³²Mg in the d5/2–s1/2–d3/2 shell model with a quadrupole force, spin 0

³²Mg is modelled as four protons outside an inert ²⁸O core, in the finite basis of the orbits 0d5/2, 1s1/2 and 0d3/2 at ε = 0, 3.5 and 6 MeV. They interact only through the force −0.12 MeV·(r₁r₂/b²)² P₂(cos θ₁₂) between distinct nucleons, for oscillator orbitals of length b. Bound E, the lowest of the 9 levels with spin I = 0.

Bounds are rounded outwards (lower ones down, upper ones up). Gaps come from the printed numbers.

Diagonal elements of the interaction V, in MeV:
d5/2–d5/2, J = 0, 2, 4: −0.336, −0.034, 0.168
d5/2–s1/2, J = 2, 3: −0.048, 0.240
d5/2–d3/2, J = 1…4: −0.210, −0.023, 0.240, −0.048
s1/2–s1/2, J = 0: 0
s1/2–d3/2, J = 1, 2: 0.240, 0.048
d3/2–d3/2, J = 0, 2: −0.294, 0.176
Between J = 0 pairs in d5/2, s1/2, d3/2, V ≈ [−0.336, −0.416, −0.103; −0.416, 0, −0.339; −0.103, −0.339, −0.294].

Average over all determinants of (d5/2)⁴. Pair counts times means of the unrounded V are 6·0.067 for d5/2–d5/2. With Σε = 0, this centroid, taken without regard to spin, is 0.40.

H is the sum over 6 pairs of V + (ε₁ + ε₂)/3, whose lowest eigenvalues are at least −0.405 (J = 0), −0.106 (J = 2), 0.156 (J = 4) and 1.082 (J = 2). So E ≥ 6·(−0.405) ≥ −2.43. By Yang's bound one pair state holds at most 4·10/(2·12) = 5/3 pairs, so filling the multiplets gives E ≥ (5/3)·(−0.405) + (13/3)·(−0.106) ≥ −1.14.

Minimizing ⟨H⟩ over two-body density matrices that obey necessary conditions gives a lower bound. Coupled to good angular momentum, the matrix has 30 entries, with ⟨I²⟩ = 0. D, Q and G require ⟨O†O⟩ ≥ 0 for O = aa, a†a† and a†a, and T1 and T2 require ⟨O†O + OO†⟩ ≥ 0 for a†a†a† and a†a†a, in blocks labelled by the rank of O. Where a row's optimum clearly violates a block not yet imposed, one is named.
conditions | blocks, largest size | E ≥ | gap | violated eigenvalue | time
D | 5, 5 | −0.4881 | 82% | G(3): −0.68 | 10 ms
DQ | 10, 5 | −0.2676 | 36% | G(3): −0.089 | 20 ms
DG | 11, 8 | −0.0906 | 0.31% | T2(1/2): −0.0021 | 70 ms
DQG | 16, 8 | −0.0906 | 0.31% | T2(1/2): −0.0021 | 70 ms
+T1 | 22, 10 | −0.0902 | 0.22% | – | 80 ms
+T2 | 29, 32 | −0.0893 | 0.041% | – | 0.2 s
From above, seniority 0 (5 states, 2 ms) gives −0.0338 and diagonalization (81 states, 10 ms) gives −0.0891. So −0.0893 ≤ E ≤ −0.0891 MeV, with the lower bound from the +T2 row, whose own certificate isn't printed. Gaps to that upper bound are shares of 0.4891 MeV, the trial state's gain below the centroid.

Of DQG's 6 G blocks, these matter most. Listed, from unrounded values, are the lowest eigenvalue at the DQ optimum, the MeV lost if the block is dropped, its squares' value in the trial state, and the main transitions in its leading square (where that is well determined).
block | eigenvalue | loss | value | transitions
(3) | −0.09 | 0.057 | <0.001 | 63% d3/2→d5/2, 35% s1/2→d5/2
(1) | −0.04 | 0.013 | <0.001 | –

The orbits' occupations (uncertified), and the number of pairs in the fullest J = 0 state:
optimum | d5/2 | s1/2 | d3/2 | pairs
DQ | 3.93 | 0.06 | 0.01 | 1.36
DQG | 3.98 | 0.01 | 0.01 | 1.33
+T1 | 3.98 | 0.01 | 0.01 | 1.32
+T2 | 3.98 | 0.01 | 0.01 | 1.32
seniority 0 | 3.99 | 0.01 | <0.001 | 1.34
diagonalization | 3.98 | 0.01 | 0.01 | 1.32

The lowest level of each of these spins, with the same H, has these two lower bounds and upper bound:
I | DQG | +T2 | E ≤
0 | −0.10 | −0.09 | −0.08
2 | 0.05 | 0.06 | 0.23
4 | 0.42 | 0.46 | 0.49
6 | 4.53 | 6.48 | 6.49
Above the I = 0 level, I = 2 lies at 0.14 to 0.32, I = 4 lies at 0.54 to 0.58 and I = 6 lies at 6.56 to 6.58 MeV.